Hydrogen in a spherical cavity with a harmonic potential and a Robin wall: local-energy bounds

In atomic units, H = −½∇² − 1/r + 0.005r² acts in the 3D continuum region r < 4, with ∂ψ/∂r = −0.25ψ at r = 4. Bound E, the second level with ℓ = 0, from both sides. Levels are counted within that sector.

Bounds are rounded outwards (lower ones down, upper ones up). Gaps come from the printed numbers.

Put r = 4x and write the radial function as f(x). On 0 < x < 1,
  Hf = [−25x f″ − 50f′ − (200 − 64x³)f]/(800x).
The boundary condition is f′(1) = −f(1). Any such f with one simple node and a bounded local energy e = Hf/f is the second eigenfunction of H − e, with eigenvalue 0, so E lies between the extremes of e. The node is put at x = 5/11. For e to stay finite, f needs f′(0) = −4f(0) (the cusp) and f″(5/11) = −(22/5)f′(5/11).

Degree 4 allows:
  f = (5 − 11x)(14375 − 25875x + 17445x² − 4433x³) = 71875 − 287500x + 371850x² − 214060x³ + 48763x⁴,
  f′ = −287500 + 743700x − 642180x² + 195052x³,
  f″ = 743700 − 1284360x + 585156x²,
  800x·Hf = 1722500x − 10152000x² + 23030500x³ − 28152600x⁴ + 23798400x⁵ − 13699840x⁶ + 3120832x⁷,
  e = (86125 − 318125x + 451650x² − 414000x³ + 279120x⁴ − 70928x⁵)/(2875000 − 5175000x + 3489000x² − 886600x³).
Expand both polynomials in x^j(1 − x)^(5 − j):
j | numerator | denominator | ratio
0 | 86125 | 2875000 | 0.0300
1 | 112500 | 9200000 | 0.0122
2 | 40400 | 11539000 | 0.0035
3 | −106550 | 7280400 | −0.0146
4 | −35805 | 2368800 | −0.0151
5 | 13842 | 302400 | 0.0458
The denominators are positive, so f has no other zero and e is a weighted mean of the ratios. Rows 4 and 5, rounded outwards, prove −0.0152 ≤ E ≤ 0.0458.

Degree 5 does better:
  f = (5 − 11x)(6275 − 11295x + 7809x² − 2405x³ + 264x⁴) = 31375 − 125500x + 163290x² − 97924x³ + 27775x⁴ − 2904x⁵,
  f′ = −125500 + 326580x − 293772x² + 111100x³ − 14520x⁴,
  f″ = 326580 − 587544x + 333300x² − 58080x³,
  800x·Hf = 606500x − 3280800x² + 7705300x³ − 11409000x⁴ + 11031360x⁵ − 6267136x⁶ + 1777600x⁷ − 185856x⁸,
  e = (30325 − 97325x + 171150x² − 193920x³ + 124944x⁴ − 38480x⁵ + 4224x⁶)/(1255000 − 2259000x + 1561800x² − 481000x³ + 52800x⁴).
Expand both polynomials in x^j(1 − x)^(6 − j):
j | numerator | denominator | ratio
0 | 30325 | 1255000 | 0.0242
1 | 84625 | 5271000 | 0.0161
2 | 139400 | 9091800 | 0.0153
3 | 123930 | 8276200 | 0.0150
4 | 51709 | 4215600 | 0.0123
5 | 9573 | 1144800 | 0.0084
6 | 918 | 129600 | 0.0071
Rows 6 and 0, rounded outwards, prove 0.0070 ≤ E ≤ 0.0242.

The next level in the sector is Δ ≈ 1.09 higher. Polynomials that share a numerical solution's node, near x = 0.4565, are fitted to flatten e about its energy. Checked exactly, they give:
degree | lower | upper | gap/Δ | seconds
6 | 0.0115 | 0.0138 | 0.0021 | 0.01
8 | 0.012211 | 0.012231 | 1.8e-5 | 0.02
10 | 0.01222097 | 0.01222115 | 1.7e-7 | 0.03

At E ≈ 0.01222 the eigenfunction's series begins 1 − 4x + 5.27x² − 3.38x³ + 1.38x⁴ − 0.665x⁵, and f/31375 begins 1 − 4x + 5.20x² − 3.12x³ + 0.885x⁴ − 0.0926x⁵. The printed f of degree 5 has ⟨r⟩ ≈ 2.722, against 2.717 for the eigenfunction (both uncertified). Its bounds are 0.016 Δ apart, while its mean energy is only 6.2e-6 Δ below E (from unrounded values). With the node held at 5/11, the fit of degree 10 gives only 0.008 ≤ E ≤ 0.021, a gap of 0.012 Δ.

Local-energy bounds on the lowest level at four values of ℓ:
ℓ | lower | upper
0 | −0.4995 | −0.4994
1 | −0.0809 | −0.0808
2 | 0.1954 | 0.1955
3 | 0.5201 | 0.5202
So E lies above the lowest levels of ℓ = 0 and 1, and below every level of ℓ = 2 and 3.